Free energy of the Ising ferromagnet on the stacked Lieb lattice with two types of bond

The infinite stacked Lieb lattice has sites A, B and C in each cell (x,y,z). With a bare letter meaning cell 0, the bonds of type 1 are the translates of A–A(0,0,1), A–B, A–B(−1,0,0), A–C and A–C(0,−1,0); those of type 2 are the translates of B–B(0,0,1) and C–C(0,0,1). Each site has a spin + or −, and δᵢⱼ is 1 for equal spins and 0 otherwise. The Boltzmann weight has a factor (11/10)^δᵢⱼ for each bond of type 1 and (5/2)^δᵢⱼ for each bond of type 2. Up to a shift of the energy's zero, that is H = −ΣJσᵢσⱼ with βJ₁ = 0.048 and βJ₂ = 0.458. Z sums these weights on a box of N sites with free boundaries. Bound p = lim (ln Z)/N, which is −βf per site.

Bounds are rounded outwards (lower ones down, upper ones up). Gaps and percentages come from the printed numbers.

The best product state found is uniform. By Gibbs–Bogoliubov, p is at least any state's entropy plus its mean log weight, here ln 2 + (5/6) ln(11/10) + (1/3) ln(5/2), so p ≥ 1.0780.

Order the sites by z, then y, then x, then letter, and write the weight as a product of one factor W per site, which depends on that site and on a few earlier ones, its shield. Summing over the last site turns its W into a number R(shield), and so on backwards, so each site multiplies Z by between min R and max R. Moving a positive factor from some sites in one W to their translates in another leaves p unchanged, and can make R more even. Each site is numbered 0, and its shield 1, 2, … is the first k of its list, but always includes those before the semicolon, with which it interacts.
A: B(−1,0,0), C(0,−1,0), A(0,0,−1); B(0,0,−1), C(0,0,−1), C(1,−1,0), A(0,1,−1), A(1,0,−1), B(0,1,−1), C(1,0,−1), B(−1,1,−1), C(0,1,−1)
B: A, B(0,0,−1); C(1,−1,0), A(1,0,−1), C(1,0,−1), B(1,0,−1), C(0,−1,0), B(−1,0,0), C(0,0,−1), C(2,−1,0), A(1,1,−1), A(2,0,−1)
C: A, C(0,0,−1); A(0,1,−1), B(0,1,−1), C(0,1,−1), B(−1,1,−1), B, B(−1,0,0), C(0,−1,0), C(−1,0,0), A(1,1,−1), A(0,2,−1)
Shield states are listed up to reversing all spins.

With nothing moved, only the sites that interact with site 0 matter.
A: W = (11/10)^(δ₀₁ + δ₀₂ + δ₀₃), so R(+++) = 1.331 + 1 = 2.331, R(++−) = R(+−+) = R(+−−) = 1.210 + 1.100 = 2.310.
B: W = (11/10)^δ₀₁ · (5/2)^δ₀₂, so R(++) = 11/4 + 1 = 15/4, R(+−) = 11/10 + 5/2 = 18/5.
C: W = (11/10)^δ₀₁ · (5/2)^δ₀₂, so R(++) = 11/4 + 1 = 15/4, R(+−) = 11/10 + 5/2 = 18/5.
Hence, rounding outwards, 2.310 × 18/5 × 18/5 ≤ e^(3p) ≤ 2.331 × 15/4 × 15/4, and 1.133 ≤ p ≤ 1.164.

At k = 4, move factors from 1,3 of A to 0,4 of B; 2,3 of A to 0,3 of C and 1,2 of B to 0,4 of A.
A: W = (11/10)^(δ₀₁ + δ₀₂ + δ₀₃) · (147/148)^δ₁₃ · (148/149)^δ₂₃ · (24/23)^δ₀₄, so R(++++) = 2.357, R(+++−) = 2.343, R(++−+) = 1.263 + 1.100 = 2.363, R(++−−) = 2.358, R(+−++) = 2.347, R(+−+−) = 1.202 + 1.140 = 2.342, R(+−−+) = 2.342, R(+−−−) = 2.347.
B: W = (11/10)^δ₀₁ · (5/2)^δ₀₂ · (148/147)^δ₀₄ · (23/24)^δ₁₂, so R(++++) = R(++−+) = 2.6533 + 0.9583 ≈ 3.612, R(+++−) = R(++−−) = 2.635 + 0.965 = 3.600, R(+−++) = R(+−−+) = 1.107 + 2.500 = 3.607, R(+−+−) = R(+−−−) = 1.100 + 2.517 = 3.617.
C: W = (11/10)^δ₀₁ · (5/2)^δ₀₂ · (149/148)^δ₀₃, so R(++++) = R(+++−) = 2.769 + 1 = 3.769, R(++−+) = R(++−−) = 2.750 + 1.007 = 3.757, R(+−++) = R(+−+−) = 1.107 + 2.500 = 3.607, R(+−−+) = R(+−−−) = 1.100 + 2.517 = 3.617.
Hence, rounding outwards, 2.341 × 3.600 × 3.607 ≤ e^(3p) ≤ 2.363 × 3.618 × 3.769, and 1.138 ≤ p ≤ 1.158.

At k = 5, move factors from 1,2 of B to 0,4 of A and 1,2 of C to 0,5 of A.
A: W = (11/10)^(δ₀₁ + δ₀₂ + δ₀₃) · (25/24)^(δ₀₄ + δ₀₅), so R(+++++) = 1.4442 + 1 = 2.4442, R(++++−) = R(+++−+) = 1.38646 + 1.04167 ≈ 2.4281, R(+++−−) = 1.3310 + 1.0851 = 2.4161, R(++−++) = R(+−+++) = R(+−−−−) = 1.3129 + 1.1000 = 2.4129, R(++−−−) = R(+−+−−) = R(+−−++) = 1.2100 + 1.1936 = 2.4036, and otherwise R = 2.4063.
B: W = (11/10)^δ₀₁ · (5/2)^δ₀₂ · (24/25)^δ₁₂, and R = 66/25 + 24/25 = 18/5 always.
C: W = (11/10)^δ₀₁ · (5/2)^δ₀₂ · (24/25)^δ₁₂, and R = 66/25 + 24/25 = 18/5 always.
Hence, rounding outwards, 2.4035 × 18/5 × 18/5 ≤ e^(3p) ≤ 2.4443 × 18/5 × 18/5, and 1.1462 ≤ p ≤ 1.1519.

Next, arbitrary moved factors are optimized for each side separately, the lower one by a local search. The upper bound is then the Markov entropy decomposition, which replaces the entropy per site by that of a site given its shield. Gaps are relative to Δ = p − 1.0780, the gain over uniformly random states, which is 0.0696 at the midpoint of the best bounds.
k | shield states | p ≥ | p ≤ | gap/Δ | time
2 | 8 | 1.133 | 1.164 | 45% | 0.08 s
3 | 12 | 1.133 | 1.162 | 42% | 0.09 s
4 | 24 | 1.140 | 1.156 | 23% | 0.1 s
5 | 48 | 1.1468 | 1.1486 | 2.6% | 0.1 s
6 | 96 | 1.14727 | 1.14813 | 1.2% | 0.2 s
8 | 384 | 1.14742 | 1.14781 | 0.56% | 0.2 s
10 | 1,536 | 1.147566 | 1.147648 | 0.12% | 0.8 s
12 | 6,144 | 1.147582 | 1.147632 | 0.072% | 4 s

Adding C(0,0,−1) for A, C(1,0,−1) for B and C(0,1,−1) for C at k = 5 divides the gap by 8.9, while adding C(1,−1,0) for B and A(0,1,−1) for C at k = 3 removes 6.5% of it. The Bethe approximation, 1.147541, lies 0.059% of Δ below the best lower bound. At k = 8, the upper bound is 1.164 with nothing moved, no better with one-site factors and 1.14781 with pairs, as with all factors.

The local distribution that attains the k = 12 upper bound has, uncertified, ⟨δᵢⱼ⟩ = 0.526 on type 1 and ⟨δᵢⱼ⟩ = 0.714 on type 2, against 0.500 and 0.500 in the product state. With the weight (5/2)^(δᵢⱼ) changed to w^(δᵢⱼ), w = 125/51 gives p ≤ 1.138227 and w = 51/20 gives p ≤ 1.157090. As p is convex in ln w, with slope (2/3)⟨δᵢⱼ⟩ on type 2, chords to p ≥ 1.147582 prove 0.708 ≤ ⟨δᵢⱼ⟩ ≤ 0.721, averaged over bonds of type 2.